Magnetization steps of spins 1 on a ring of 8 with third-neighbour bonds

All 8 sites have spin s = 1. H = Σ J Sᵢ·Sⱼ over 16 bonds:
J = 4 on 1–4, 1–6, 2–5, 2–7, 3–6, 3–8, 4–7, 5–8
J = 1 on 1–2, 1–8, 2–3, 3–4, 4–5, 5–6, 6–7, 7–8
Bound the lowest energy E(S) of each total spin. With M the total Sᶻ, which M are provably the ground state's in H − hM?

Bounds on E(S) are rounded outwards (lower ones down, upper ones up). Gaps, steps and percentages come from the printed numbers.

The polarized state has E(8) = 8×1 + 8×4 = 40. A magnon Σ uᵢS⁻ᵢ lowers this by ε if εuᵢ = Σⱼ J sⱼ(uᵢ − uⱼ). Here Σⱼ J sⱼ is 10 on every site, which leads to ε(ε − 10)²(ε − 20)(ε² − 20ε + 82)² = 0. The largest ε is 20. With each spin split into 2s spins 1/2, magnons are bosons whose hard cores and SᶻSᶻ repulsion (J > 0) only raise the energy, so E(8 − k) ≥ 40 − 20k, and ε is the saturation field. A mode with this ε has u = 1 on {1,3,5,7} and −1 on {2,4,6,8}.

For S = 1, split H − M into solvable pieces and their symmetry images, whose minima add up to a lower bound. S(A) sums the spins on the sites A, and a ⊗ b → c gives the sizes of two spins and of their sum. M′ is a piece's own M:
  1.5 S₁·S(4,6) is least at 1 ⊗ 2 → 1: 1.5×(−3) = −4.5 [8 images]
  S(1,3,5,7)·S(2,4,6,8) − M′ is least at 4 ⊗ 4 → 0: −20 − 1×0 = −20
Bonds in several pieces get their full J: 2×1.5 + 1 = 4 on 1–4 (and bonds equivalent by symmetry). The pieces' fields total 1 on every site. The sum is −8×4.5 − 20 = −56, so at M = S, E(S) ≥ −56 + S.

A moment bound minimizes ⟨H⟩ requiring only ⟨O†O⟩ ≥ 0 for spin polynomials O of a given degree (at degree 3, scalars and vectors on connected sites), and that S² acts as S(S+1) in the moments used. From degree 2 it also uses two facts about a sector's lowest state: ⟨[H, Sᵢ·Sⱼ×Sₖ]⟩ = 0, and ⟨[O, [H, O]]⟩ ≥ 0 for O = Σ c Sᵢ·Sⱼ. At S = 1 the sizes are 4 (<0.1 s), 42 (<0.1 s) and 254 (0.5 s) moments. Certified bounds on E(S), with the pieces retuned for each S:
S | multiplets | magnons ≥ | pieces ≥ | degree 1 ≥ | degree 2 ≥ | degree 3 ≥ | trial ≤
7 | 7 | 20.000 | 20.000 | −10.001 | 19.530 | 19.999 | 20.000
6 | 28 | 0.000 | 1.000 | −27.501 | 1.589 | 2.222 | 2.223
5 | 76 | −20.000 | −16.000 | −42.501 | −13.820 | −13.174 | −13.168
4 | 154 | −40.000 | −32.000 | −55.001 | −26.687 | −26.114 | −26.103
3 | 238 | −60.000 | −42.000 | −65.001 | −36.999 | −36.548 | −36.536
2 | 280 | −80.000 | −52.000 | −72.501 | −44.747 | −44.429 | −44.418
1 | 232 | −100.000 | −55.000 | −77.501 | −49.911 | −49.708 | −49.699
0 | 91 | −120.000 | −56.000 | −80.001 | −52.488 | −52.351 | −52.349

Relative to the spectrum's width, about 40 + 52.349 = 92.349, the worst gaps to the trial energies are 73% for magnons (at S = 0), 8.2% for pieces (at S = 2), 32% for degree 1 (at S = 7), 0.71% for degree 2 (at S = 5) and 0.013% for degree 3 (at S = 3).

M = S is lowest wherever its trial energy − hS is below the lower bound − hS′ of every other spin S′. That proves these steps below saturation:
  M = 0 between h = 0 and −49.708 + 52.349 = 2.641
  M = 1 between h = −49.699 + 52.351 = 2.652 and −44.429 + 49.699 = 5.27
  M = 2 between h = −44.418 + 49.708 = 5.29 and −36.548 + 44.418 = 7.87
  M = 3 between h = −36.536 + 44.429 = 7.893 and −26.114 + 36.536 = 10.422
  M = 4 between h = −26.103 + 36.548 = 10.445 and −13.174 + 26.103 = 12.929
  M = 5 between h = −13.168 + 26.114 = 12.946 and 2.222 + 13.168 = 15.39
  M = 6 between h = 2.223 + 13.174 = 15.397 and 20 − 2.223 = 17.777
  M = 7 between h = 20 − 2.222 = 17.778 and 40 − 20 = 20
The widest of these, at M = 0, spans 13% of the saturation field. The graph is bipartite, so Lieb–Mattis gives S = 0 at h = 0 without any numerics.